The spin of five strongly repelling electrons on a seven-site cluster with nine bonds

The seven sites have one orbital each, and the nine bonds are 1–2–…–7, 1–6, 2–5 and 3–6. The Hamiltonian is H = −t Σ hᵢⱼ + U Σ nᵢ↑nᵢ↓, where hᵢⱼ = Σσ (c†ᵢσ cⱼσ + h.c.) hops along a bond. Here t = 1, so energies are in units of t.

This finite Hubbard model holds five electrons, and E(S) is its lowest energy with total spin S. Which spin does the ground state have at large U, and from which U on can that be proved?

Each U that suffices for the proof is rounded up, as are bounds marked ≤. Ratios come from the printed numbers.

The one-electron levels are ±2.8092, ±0.8865, ±0.5679 and 0. The fully polarized state fills the lowest five, for an energy of −3.6957 at any U. Let T be the hopping, P project on states with no doubly occupied site, and Q = 1 − P. At U = ∞ only PTP is left.

S | multiplets in P | in Q | lowest of T | lowest of PTP
1/2 | 105 | 385 | −7.9593 | −3.97468
3/2 | 84 | 140 | −7.0728 | −3.99620
5/2 | 21 | 0 | −3.6957 | −3.69568

The quartet wins at U = ∞, and since that state feels no repulsion, its energy E* ≈ −3.99620 is an upper bound at every U. For another spin, let γ be the height of PTP above E*, and κ the depth of T below E*, so that Q(H − E*)Q ≥ U − κ. With B = QTP, the Schur complement shows that this spin lies above E* once U > κ + ‖B(PTP − E*)⁻¹B†‖, and more crudely once U > κ + ‖B‖²/γ. For S = 1/2 the crude value is about 3.9631 + 19.18/0.02152. Keeping all of QHQ gives the exact U at which the spin passes E*. Each value is rounded up and verified (0.07 s in all), and covers every larger U. S = 5/2 has no states in Q, and stays above E*.

S | κ | γ | ‖B‖² | U that suffices: crude | with the resolvent | with all of QHQ
1/2 | 3.9631 | 0.02152 | 19.18 | 896 | 328 | 322

So the ground state is a quartet for every U ≥ 322. The crude test asks for 2.8 times that, and the resolvent for 1.02 times. The quartet's own energy is lower at finite U, and an upper bound found at one U holds for all smaller U. Using it in place of E* extends the proof a step at a time.

from U | E(3/2) ≤ | first other spin to reach it | proved down to U
322 | −4.0163 | 1/2 | 167
167 | −4.0351 | 1/2 | 116
116 | −4.0524 | 1/2 | 89.6
89.6 | −4.0692 | 1/2 | 73.8
73.8 | −4.0850 | 1/2 | 63.3
63.3 | −4.0999 | 1/2 | 56.5
56.5 | −4.1126 | 1/2 | 52.3
52.3 | −4.1221 | 1/2 | 49.6

Together these prove S = 3/2 for all U ≥ 49.6, where we stop. Uncertified values of E(S) − E*, for the spins that depend on U, are:

U | S = 1/2 | S = 3/2
10 | −0.810 | −0.671
20 | −0.392 | −0.335
50 | −0.124 | −0.132
100 | −0.048 | −0.065
200 | −0.013 | −0.033
500 | 0.008 | −0.013
1000 | 0.015 | −0.006

Other electron numbers N < 7 go the same way. Near ties at U = ∞ are left undecided.

N | E* | other S | κ | γ | ‖B‖² | U with the resolvent | with all of QHQ
2 | −4.6059 (S = 0) | 1 | −0.9102 | 0.9102 | 0.00 | 0 | 0
3 | −4.9681 (S = 1/2) | 3/2 | −0.7045 | 0.7045 | 0.00 | 0 | 0
4 | −4.9157 (S = 1) | 0 | 2.4757 | 0.0280 | 17.92 | 286 | 281
4 | the same | 2 | −0.6521 | 0.6521 | 0.00 | 0 | 0
6 | −2.809 (S = 2 or 3, within 0.01) | – | – | – | – | – | –